Counting the levels of NC¹²⁺ under −2 at R = 8

An electron in ℝ³ has H = −½Δ − 7/r_A − 6/r_B in atomic units, with A and B fixed 8 apart. How many states, not counting spin, lie below E = −2?

Intervals for energies are rounded outwards (lower ends down, upper ends up). The percentage comes from the printed numbers.

The united atom, of charge 13, has n < 13/2 there, or 1 + 4 + 9 + 16 + 25 + 36 = 91 states. Separate atoms, each shifted by the other charge over R, have 1 + 4 + 9 + 16 = 30 on A under −5/4 and 1 + 4 + 9 = 14 on B under −9/8. The classical phase space holds 51.1. None of this is a proof.

With ξ = (r_A+r_B)/8, η = (r_B−r_A)/8 and axial angular momentum ±m, 2r_Ar_B(H + 2) splits into
X = −∂(ξ²−1)∂ + m²/(ξ²−1) + 64(ξ²−1) − 104ξ and Y = −∂(1−η²)∂ + m²/(1−η²) + 64(1−η²) − 8η.
Its positive prefactor keeps the number of negative directions, so each pair of eigenvalues with αᵢ + βⱼ < 0 is one level under −2, whose united-atom name has l = j+m and n = i+l+1. On Laguerre and Legendre series X and Y are diagonal plus squares. Dropping all squares gives αᵢ ≥ 16(2i+m+1) − m²/4 − 139.75 and βⱼ ≥ l(l+1) − 8. Keeping the squares among the first N and L coefficients raises these floors, and setting the other coefficients to zero gives ceilings. That brackets the number of levels at each m:
N | L | m=0 | m=1 | m=2 | m=3 | m≥4 | states | time
0 | 0 | 0–37 | 0–27 | 0–18 | 0–12 | 0–10 | 0–171 | 1 ms
2 | 3 | 6–34 | 5–25 | 3–15 | 1–8 | 0–4 | 24–138 | 8 ms
3 | 5 | 12–29 | 9–17 | 4–9 | 1–2 | 0–1 | 40–87 | 9 ms
4 | 7 | 16–23 | 10–14 | 5–6 | 1–2 | 0 | 48–67 | 10 ms
5 | 9 | 17–19 | 10–12 | 5 | 1 | 0 | 49–55 | 10 ms
6 | 12 | 18 | 10 | 5 | 1 | 0 | 50 | 20 ms

Here are the eigenvalues, each certified to a unit in its last place, and the last β with which each α has a negative sum. All of them grow with m, so the first empty m ends the list.
m = 0: α = −94.8, −72.1, −44.0, −11.8, 23.9, …; β = 7.5, 22.4, 36.1, 48.4, 58.6, 67.1, 77.3, 90.4, 105.8, …. −94.8 pairs up to 90.4 (1sσ to 8kσ); −72.1 pairs up to 67.1 (2sσ to 7hσ); −44.0 pairs up to 36.1 (3sσ to 5dσ); −11.8 pairs up to 7.5 (4sσ).
m = 1: α = −84.96, −59.23, −28.94, 5.11, …; β = 22.94, 36.69, 48.99, 59.30, 67.72, 77.83, 90.80, …. −84.96 pairs up to 77.83 (2pπ to 7iπ); −59.23 pairs up to 48.99 (3pπ to 5fπ); −28.94 pairs up to 22.94 (4pπ).
m = 2: α = −74.6, −46.2, −13.9, …; β = 38.3, 50.8, 61.3, 69.7, 79.4, …. −74.6 pairs up to 69.7 (3dδ to 6hδ); −46.2 pairs up to 38.3 (4dδ).
m = 3: α = −63.8, −33.2, …; β = 53.7, 64.5, …. −63.8 pairs up to 53.7 (4fφ).
m = 4: α = −52.8, …; β = 68.9, …. No sum is negative.
That makes exactly 18 + 2×(10 + 5 + 1) = 50 states.

The last level in is 4sσ, in [−2.1023, −2.1022], and the first out is 6gπ, in [−1.9985, −1.9984]. Phase space was 2.2% too high.

At R = 4, X's last terms become 16(ξ²−1) − 52ξ, and Y's 16(1−η²) − 4η.
m = 0: α = −53.8, −44.9, −31.7, −14.8, 5.1, …; β = 3.5, 10.3, 15.4, 20.8, 28.4, 38.3, 50.2, 64.1, …. −53.8 pairs up to 50.2 (1sσ to 7iσ); −44.9 pairs up to 38.3 (2sσ to 7hσ); −31.7 pairs up to 28.4 (3sσ to 7gσ); −14.8 pairs up to 10.3 (4sσ, 5pσ).
m = 1: α = −51.9, −39.7, −24.2, −5.7, …; β = 10.8, 16.1, 21.2, 28.7, 38.5, 50.4, 64.3, …. −51.9 pairs up to 50.4 (2pπ to 7iπ); −39.7 pairs up to 38.5 (3pπ to 7hπ); −24.2 pairs up to 21.2 (4pπ to 6fπ).
m = 2: α = −49.1, −34.4, −17.0, …; β = 18.0, 22.7, 29.7, 39.2, 50.9, …. −49.1 pairs up to 39.2 (3dδ to 6hδ); −34.4 pairs up to 29.7 (4dδ to 6gδ).
m = 3: α = −45.7, −29.0, −9.8, …; β = 25.5, 31.4, 40.3, 51.7, …. −45.7 pairs up to 40.3 (4fφ to 6hφ); −29.0 pairs up to 25.5 (5fφ).
m = 4: α = −41.96, −23.38, …; β = 34.13, 42.07, …. −41.96 pairs up to 34.13 (5gγ).
m = 5: α = −37.9, …; β = 44.5, …. No sum is negative.
That makes exactly 20 + 2×(14 + 7 + 4 + 1) = 72 states. From R = 8, the list gains 13 levels but loses 8kσ.

At R = 16, X's last terms become 256(ξ²−1) − 208ξ, and Y's 256(1−η²) − 16η.
m = 0: α = −182.1, −127.3, −67.9, −4.2, …; β = 15.5, 46.5, 76.3, 105.1, 132.6, 158.7, 183.4, …. −182.1 pairs up to 158.7 (1sσ to 6hσ); −127.3 pairs up to 105.1 (2sσ to 5fσ); −67.9 pairs up to 46.5 (3sσ, 4pσ).
m = 1: α = −155.9, −98.7, −37.1, …; β = 47.0, 76.9, 105.6, 133.1, 159.3, …. −155.9 pairs up to 133.1 (2pπ to 5gπ); −98.7 pairs up to 76.9 (3pπ, 4dπ).
m = 2: α = −129.5, −69.9, …; β = 78.4, 107.2, 134.8, …. −129.5 pairs up to 107.2 (3dδ, 4fδ).
m = 3: α = −102.9, …; β = 109.9, …. No sum is negative.
That makes exactly 12 + 2×(6 + 2) = 28 states. From R = 8, the list loses 14 levels.